Bounding H² instead of H: six Pauli strings on two qubits

Each site has a spin ½ with Pauli matrices X, Y, Z, and a string is a product of these. Enclose the lowest eigenvalue E₀ of
  (a) H = Z₁ − X₂ − Z₁X₂ − Y₁X₂ − X₁Z₂ − Z₁Z₂
  (b) H = −2Z₁ − 3X₂ + 2Z₁X₂ − 4Y₁X₂ + X₁Z₂ − Z₁Z₂
  (c) H = −Z₁ + 3X₂ − Z₁X₂ + 3Y₁X₂ + X₁Z₂ − 3Z₁Z₂

Bounds are rounded outwards (lower ones down, upper ones up). Percentages come from the rounded numbers as printed.

(a) A sum Σ aP of mutually anticommuting strings squares to Σ a², so it is at least −√(Σ a²). Splitting the terms into such groups,
  −X₂ − X₁Z₂ − Z₁Z₂ ≥ −√(1 + 1 + 1) = −√3
  −Z₁X₂ − Y₁X₂ ≥ −√(1 + 1) = −√2
  Z₁ ≥ −1
and E₀ ≥ −1 − √2 − √3 ≥ −4.1463.

In H², only commuting pairs leave cross terms:
  2(Z₁)(−X₂) = −2Z₁X₂
  2(Z₁)(−Z₁X₂) = −2X₂
  2(Z₁)(−Z₁Z₂) = −2Z₂
  2(−X₂)(−Z₁X₂) = 2Z₁
  2(−X₂)(−Y₁X₂) = 2Y₁
  2(−Z₁X₂)(−X₁Z₂) = 2Y₁Y₂
  2(−Y₁X₂)(−X₁Z₂) = −2Z₁Y₂
  2(−Y₁X₂)(−Z₁Z₂) = 2X₁Y₂
So H² = 6 − 2Z₁X₂ − 2X₂ − 2Z₂ + 2Z₁ + 2Y₁ + 2X₁Y₂ − 2Z₁Y₂ + 2Y₁Y₂. Shifting H cancels Z₁X₂, X₂ and Z₁: (H − 1)² = 7 − 2Z₂ + 2Y₁ + 2X₁Y₂ − 2Z₁Y₂ + 2Y₁Y₂ + 2Y₁X₂ + 2X₁Z₂ + 2Z₁Z₂.

Grouping again,
  2Y₁ + 2X₁Z₂ + 2Z₁Z₂ ≤ √(4 + 4 + 4) = 2√3
  −2Z₂ + 2X₁Y₂ − 2Z₁Y₂ + 2Y₁Y₂ ≤ √(4 + 4 + 4 + 4) = 4
  2Y₁X₂ ≤ 2
Thus (H − 1)² ≤ 13 + 2√3 and E₀ ≥ −3.0576.

For an upper bound, take the state (unnormalized, with Z = 1 on ↑):
  (1 + 3i)|↑↑⟩ + (2 + i)|↑↓⟩ + 2i|↓↑⟩ − 5|↓↓⟩ on sites 1 and 2, with ⟨Z₁⟩ = −7/22, ⟨X₂⟩ = ⟨Z₁X₂⟩ = 5/22, ⟨X₁Z₂⟩ = 8/11, ⟨Y₁X₂⟩ = 19/22, ⟨Z₁Z₂⟩ = 13/22
This gives ⟨H⟩ = −7/22 − 5/22 − 5/22 − 19/22 − 8/11 − 13/22 = −65/22 ≤ −2.9545.

Hence −3.0576 ≤ E₀ ≤ −2.9545, a gap of 3.5% of the trial energy's depth below the spectrum's mean (at 0). Numerically (uncertified) E₀ ≈ −2.9768, so the lower bound has 78% of the slack.

(b) Grouping the terms,
  −3X₂ + X₁Z₂ − Z₁Z₂ ≥ −√(9 + 1 + 1) = −√11
  2Z₁X₂ − 4Y₁X₂ ≥ −√(4 + 16) = −2√5
  −2Z₁ ≥ −2
and E₀ ≥ −2 − 2√5 − √11 ≥ −9.7888.

The cross terms are
  2(−2Z₁)(−3X₂) = 12Z₁X₂
  2(−2Z₁)(2Z₁X₂) = −8X₂
  2(−2Z₁)(−Z₁Z₂) = 4Z₂
  2(−3X₂)(2Z₁X₂) = −12Z₁
  2(−3X₂)(−4Y₁X₂) = 24Y₁
  2(2Z₁X₂)(X₁Z₂) = 4Y₁Y₂
  2(−4Y₁X₂)(X₁Z₂) = 8Z₁Y₂
  2(−4Y₁X₂)(−Z₁Z₂) = 8X₁Y₂
So H² = 35 + 12Z₁X₂ − 8X₂ + 4Z₂ − 12Z₁ + 24Y₁ + 8X₁Y₂ + 8Z₁Y₂ + 4Y₁Y₂. Shifting H cancels Z₁X₂ and Z₁: (H − 3)² = 44 + 10X₂ + 4Z₂ + 24Y₁ + 8X₁Y₂ + 8Z₁Y₂ + 4Y₁Y₂ + 24Y₁X₂ − 6X₁Z₂ + 6Z₁Z₂.

Grouping again,
  24Y₁ + 8X₁Y₂ + 8Z₁Y₂ ≤ √(576 + 64 + 64) = 8√11
  10X₂ − 6X₁Z₂ + 6Z₁Z₂ ≤ √(100 + 36 + 36) = 2√43
  24Y₁X₂ + 4Z₂ + 4Y₁Y₂ ≤ √(576 + 16 + 16) = 4√38
Thus (H − 3)² ≤ 44 + 8√11 + 4√38 + 2√43 and E₀ ≥ −7.407.

For an upper bound, take the state:
  7|↑↑⟩ + (4 + 2i)|↑↓⟩ + (−2 + 4i)|↓↑⟩ + (−1 + 6i)|↓↓⟩ on sites 1 and 2, with ⟨Z₁⟩ = 2/21, ⟨X₂⟩ = 6/7, ⟨X₁Z₂⟩ = −22/63, ⟨Y₁X₂⟩ = 62/63, ⟨Z₁X₂⟩ = 2/63, ⟨Z₁Z₂⟩ = 23/63
This gives ⟨H⟩ = −2·(2/21) − 3·(6/7) + 2·(2/63) − 4·(62/63) − 22/63 − 23/63 = −463/63 ≤ −7.3492.

Hence −7.407 ≤ E₀ ≤ −7.3492, a gap of 0.79% of the trial energy's depth below the spectrum's mean (at 0). Numerically E₀ ≈ −7.3810, so the upper bound has 55% of the slack.

(c) Grouping the terms,
  3X₂ + X₁Z₂ − 3Z₁Z₂ ≥ −√(9 + 1 + 9) = −√19
  −Z₁X₂ + 3Y₁X₂ ≥ −√(1 + 9) = −√10
  −Z₁ ≥ −1
and E₀ ≥ −1 − √10 − √19 ≥ −8.5212.

The cross terms are
  2(−Z₁)(3X₂) = −6Z₁X₂
  2(−Z₁)(−Z₁X₂) = 2X₂
  2(−Z₁)(−3Z₁Z₂) = 6Z₂
  2(3X₂)(−Z₁X₂) = −6Z₁
  2(3X₂)(3Y₁X₂) = 18Y₁
  2(−Z₁X₂)(X₁Z₂) = −2Y₁Y₂
  2(3Y₁X₂)(X₁Z₂) = −6Z₁Y₂
  2(3Y₁X₂)(−3Z₁Z₂) = −18X₁Y₂
So H² = 30 − 6Z₁X₂ + 2X₂ + 6Z₂ − 6Z₁ + 18Y₁ − 18X₁Y₂ − 6Z₁Y₂ − 2Y₁Y₂. Shifting H cancels Z₁X₂ and Z₁: (H − 3)² = 39 − 16X₂ + 6Z₂ + 18Y₁ − 18X₁Y₂ − 6Z₁Y₂ − 2Y₁Y₂ − 18Y₁X₂ − 6X₁Z₂ + 18Z₁Z₂.

Grouping again,
  18Y₁ − 6X₁Z₂ + 18Z₁Z₂ ≤ √(324 + 36 + 324) = 6√19
  −16X₂ + 6Z₂ − 18X₁Y₂ − 6Z₁Y₂ − 2Y₁Y₂ ≤ √(256 + 36 + 324 + 36 + 4) = 4√41
  −18Y₁X₂ ≤ 18
Thus (H − 3)² ≤ 57 + 6√19 + 4√41 and E₀ ≥ −7.4291.

For an upper bound, take the state:
  6|↑↑⟩ + (−2 − i)|↑↓⟩ + (−1 + 2i)|↓↑⟩ − 5i|↓↓⟩ on sites 1 and 2, with ⟨Z₁⟩ = 11/71, ⟨X₂⟩ = −44/71, ⟨X₁Z₂⟩ = −22/71, ⟨Y₁X₂⟩ = −70/71, ⟨Z₁X₂⟩ = −4/71, ⟨Z₁Z₂⟩ = 51/71
This gives ⟨H⟩ = −11/71 + 3·(−44/71) + 4/71 + 3·(−70/71) − 22/71 − 3·(51/71) = −524/71 ≤ −7.3802.

Hence −7.4291 ≤ E₀ ≤ −7.3802, a gap of 0.66% of the trial energy's depth below the spectrum's mean (at 0). Numerically E₀ ≈ −7.4123, so the upper bound has 66% of the slack.